Frustrating spins 1 on a 7-site fragment of the face-centred cubic lattice

All 7 sites have spin s = 1. H = Σ J Sᵢ·Sⱼ over 10 bonds:
J = 2 on 2–4, 3–4
J = 1 on 1–2, 1–3, 2–7, 3–7, 4–5, 4–6
J = x on 1–4, 4–7
As x rises from 0, bound the first point x* at which the ground state's total spin changes.

Bounds are rounded outwards (lower ones down, upper ones up), and the intercepts and slopes of the states' lines are rounded up. Percentages come from the printed bounds.

Write H = A + xB. For x ≤ 0, Lieb–Mattis applies to the sublattices {1,4,7} and {2,3,5,6}, of spins 3×1 = 3 and 4×1 = 4, so S = 1. Let E be the lowest energy with S = 1, and F that of the other 7 sectors. Certified diagonalization (<0.1 s) gives, at x = 0:
S | multiplets | energy ≥ | slope ⟨B⟩ ≤
0 | 36 | −12.001 | 2.001
1 | 91 | −12.808 | 1.995
2 | 105 | −12.155 | 1.737
3 | 84 | −10.893 | 1.412
4 | 49 | −8.483 | 0.957
The 3 sectors left out have energy ≥ −4.735.

Split B into solvable pieces, with S(…) summing spins:
  S₄·S(1,7) ≥ −1×(2 + 1) = −3
So B ≥ −3. By Weyl, F ≥ −12.155 − 3x while E's state at x = 0 gives E ≤ −12.807 + 1.995x, so x* ≥ 0.652/4.995 ≥ 0.130.

E and F are concave, so they lie above their chords and below their states' lines ⟨A⟩ + x⟨B⟩. The spin holds while one of E's lines is under F's chords, and has changed once one of F's lines is under E's chords. A coarse scan first finds the spin changed at x = 1.5, so start there.
x = 1.5: E ≥ −9.833 with line −12.75 + 1.946x, and F ≥ −10.338 (S = 2) with line −10.65 + 0.209x.
  −12.807 + 1.995x minus F's chord is −0.652 at 0 and 0.5235 at 1.5, so x* ≥ 1.5×0.652/1.1755 ≥ 0.83.
  −10.65 + 0.209x minus E's chord is 2.158 at 0 and −0.5035 at 1.5, so x* ≤ 1.5×2.158/2.6615 ≤ 1.22.
x = 1: E ≥ −10.818 with line −12.799 + 1.983x, and F ≥ −10.67 (S = 2) with line −11.733 + 1.064x.
  [0, 1] is safe: at worst, at 1, −10.816 < −10.670.
  −12.799 + 1.983x minus F's chord is −0.146 at 1 and 0.5135 at 1.5, so x* ≥ 1 + 0.5×0.146/0.6595 ≥ 1.110.
  −11.733 + 1.064x minus E's chord is 0.149 at 1 and −0.304 at 1.5, so x* ≤ 1 + 0.5×0.149/0.453 ≤ 1.165.
x = 1.2: E ≥ −10.422 with line −12.79 + 1.975x, and F ≥ −10.486 (S = 2) with line −11.404 + 0.766x.
  −12.79 + 1.975x minus F's chord is −0.145 at 1 and 0.066 at 1.2, so x* ≥ 1 + 0.2×0.145/0.211 ≥ 1.137.
  −11.404 + 0.766x minus E's chord is 0.18 at 1 and −0.0628 at 1.2, so x* ≤ 1 + 0.2×0.18/0.2428 ≤ 1.149.
x = 1.14: E ≥ −10.5399 with line −12.7939 + 1.9774x, and F ≥ −10.5348 (S = 2) with line −11.5173 + 0.862x.
  [1, 1.14] is safe: at worst, at 1.14, −10.539 < −10.535.
  −12.7939 + 1.9774x minus F's chord is −0.004864 at 1.14 and 0.06498 at 1.2, so x* ≥ 1.14 + 0.06×0.004864/0.069844 ≥ 1.1441.
  −11.5173 + 0.862x minus E's chord is 0.00528 at 1.14 and −0.0609 at 1.2, so x* ≤ 1.14 + 0.06×0.00528/0.06618 ≤ 1.1448.

So 1.1441 ≤ x* ≤ 1.1448. The width is 0.061% of the lower end, and Weyl's bound reached 11% of that end. To first order in x, S = 2 would cross at (−12.155 + 12.808)/(1.995 − 1.737) ≈ 2.53. Classical spins start to cant near 1.00. Further diagonalization finds a ground state with S = 2 at x = 1.15 and 1.5; S = 3 at x = 2, 3 and 5; S = 1 at x = 10.